Ground-space overlaps and the gap of a 4-state chain with a matrix-product ground state

On an infinite chain with the states |0⟩, |1⟩, |2⟩, |3⟩, Ω has amplitudes ⋯A(s₁)A(s₂)⋯, where
A(0) = [[2,1], [1,1]]
A(1) = [[1,1], [1,2]]
A(2) = [[0,1], [1,2]]
A(3) = [[1,0], [1,0]]
In H = Σhᵢ, each h projects 2 adjacent sites on the kernel of their density matrix in Ω. Bound the bulk gap Δ.

All bounds are rounded outwards (lower ones down, upper ones up). Percentages come from the printed bounds.

The entries of A(s₁)A(s₂) give the 2-site states that occur in Ω:
(1,1): 5|00⟩ + 3|01⟩ + |02⟩ + 3|03⟩ + 3|10⟩ + 2|11⟩ + |12⟩ + 2|13⟩ + |20⟩ + |21⟩ + |22⟩ + |23⟩ + 2|30⟩ + |31⟩ + |33⟩
(1,2): 3|00⟩ + 4|01⟩ + 4|02⟩ + 2|10⟩ + 3|11⟩ + 3|12⟩ + |20⟩ + 2|21⟩ + 2|22⟩ + |30⟩ + |31⟩ + |32⟩
(2,1): 3|00⟩ + 2|01⟩ + |02⟩ + 2|03⟩ + 4|10⟩ + 3|11⟩ + 2|12⟩ + 3|13⟩ + 4|20⟩ + 3|21⟩ + 2|22⟩ + 3|23⟩ + 2|30⟩ + |31⟩ + |33⟩
(2,2): 2|00⟩ + 3|01⟩ + 3|02⟩ + 3|10⟩ + 5|11⟩ + 5|12⟩ + 3|20⟩ + 5|21⟩ + 5|22⟩ + |30⟩ + |31⟩ + |32⟩
They span 4 of 16 dimensions. Products of length 1 span all 2×2 matrices and 2 sites have exactly 4 zero-energy states. So on any longer stretch those differ only by their end indices, and Ω is the infinite chain's only one.

Lower bounds. Let εₘ be the least nonzero level of m consecutive terms with open ends. Terms more than 1 apart commute, so their products are ≥ 0, and ‖h‖ ≤ 1. Squaring the block and adding its translates, as Knabe did, then gives Δ ≥ (mεₘ − 1)/(m − 1), which no length below makes positive. A semidefinite program also finds a γ for which H² − γH splits into positive m-term pieces and positive distant products, so Δ ≥ γ.
m | largest matrix | εₘ ≥ | unknowns in the program | γ | seconds
2 | 64 | 0.1600 | 78 | 0.112 | 0.09
3 | 256 | 0.1365 | 1830 | 0.1290 | 5
4 | 1024 | 0.1280 | – | not run | 1

The transfer map E(X) = ΣA(s)XA(s)ᵀ is [[6,3,3,3], [4,4,3,5], [4,3,4,5], [4,5,5,9]] on X₁₁,X₁₂,X₂₁,X₂₂. From (x − 1)(x − 18)(x² − 4x + 1) = 0 its top eigenvalue is λ = 18, with left eigenvector L = [[7,6], [6,9]] and right R = [[7,8], [8,12]]. The next in modulus is 3.732, so the correlation length is 0.636.

Inner products of n-site ground states are entries of Eⁿ:
E²: [[72,54,54,75], [72,62,61,92], [72,61,62,92], [100,92,92,143]]
E³: [[1164,969,969,1431], [1292,1107,1106,1659], [1292,1106,1107,1659], [1908,1659,1659,2507]]
E⁴: [[20460,17430,17430,26061], [23240,19917,19916,29872], [23240,19916,19917,29872], [34748,29872,29872,44877]]
They fix δ = ‖G_XY G_YZ − G_XYZ‖, where G projects on the zero-energy states of adjacent stretches X, Y, Z. Following Fannes, Nachtergaele and Werner, cover the chain by blocks XY of m terms, s = |X| = |Z| sites apart. Each is at least εₘ(1 − G), and those projectors add up to an operator with gap at least 1 − 2δ. Averaging over the s placements gives Δ ≥ (s/m)εₘ(1 − 2δ):
2+1+2 sites: δ ≤ 0.807, no bound
2+2+2 sites: δ ≤ 0.221, Δ ≥ (2/3)·0.1365·0.558 ≥ 0.0507
3+2+3 sites: δ ≤ 0.209, Δ ≥ (3/4)·0.1280·0.582 ≥ 0.0558
Nachtergaele's martingale method instead sorts an excitation by the leftmost site Z at which it leaves the ground space. If YZ has n sites and m terms, X is infinite and δ√n < 1, then Δ ≥ εₘ(1 − δ√n)²/m:
∞+2+1 sites: δ ≤ 0.221, δ√3 ≤ 0.383, Δ ≥ 0.1600·0.617²/2 ≥ 0.0304
∞+3+1 sites: δ ≤ 0.0499, δ√4 ≤ 0.1, Δ ≥ 0.1365·0.9²/3 ≥ 0.0368
∞+4+1 sites: δ ≤ 0.0106, δ√5 ≤ 0.024, Δ ≥ 0.1280·0.976²/4 ≥ 0.0304

One site has density matrix [[1419,1523,1279,511], [1523,1688,1445,540], [1279,1445,1251,449], [511,540,449,196]]/4554. A single mode Σₓe^(ikx)(Oₓ − ⟨O⟩)Ω is orthogonal to Ω, so Δ is at most its energy f/S, where f and S are the Fourier sums over all x of ⟨O₀†HOₓ⟩ and of the connected Cₓ = ⟨O₀†Oₓ⟩. Cₓ and S come from unrounded values. The 9 best distinct bounds from the |s⟩⟨t|, with k the best multiple of π/2 or π/3 for each O:
O | ⟨O⟩ | C₀, C₁, C₂ | f | k | S | Δ ≤
|0⟩⟨0| | 43/138 | 0.215, 0.0185, 0.00363 | 0.1948 − 0.01228 cos k | 0 | 0.2606 | 0.701
|0⟩⟨1| | 0.334 | 0.259, −0.00487, −0.000181 | 0.2414 − 0.01814 cos k | 0 | 0.2488 | 0.898
|0⟩⟨2| | 0.281 | 0.196, −0.0135, −0.000813 | 0.1843 − 0.01457 cos k | π | 0.2212 | 0.900
|0⟩⟨3| | 0.112 | 0.0304, 0.00593, 0.00103 | 0.0283 + 0.00298 cos k | 0 | 0.0449 | 0.697
|2⟩⟨0| | 0.281 | 0.233, −0.0135, −0.000813 | 0.245 − 0.0212 cos k | π | 0.258 | 1.04
|2⟩⟨1| | 0.317 | 0.270, 0.00698, 0.00185 | 0.296 − 0.0108 cos k | 0 | 0.289 | 0.987
|2⟩⟨2| | 139/506 | 0.199, 0.0157, 0.00301 | 0.2224 − 0.0009981 cos k | 0 | 0.2382 | 0.930
|2⟩⟨3| | 0.0986 | 0.0333, −0.00406, −0.000359 | 0.034411 − 0.0061443 cos k | π | 0.040796 | 0.995
|3⟩⟨3| | 98/2277 | 0.0412, 0.000539, 0.000140 | 0.0594 − 0.00720 cos k | 0 | 0.0426 | 1.23
Optimizing a plane wave of one tensor that replaces the A's on 1, 2, 3, 4 sites (12, 48, 192, 768 parameters, 4 s) gives Δ ≤ 0.1318, 0.1311, 0.1310, 0.1310 at k = 0.

So 0.1290 ≤ Δ ≤ 0.1310, a width of 1.5% of the upper bound. Overlapping blocks reach 43% of the upper bound, and the martingale method 28%.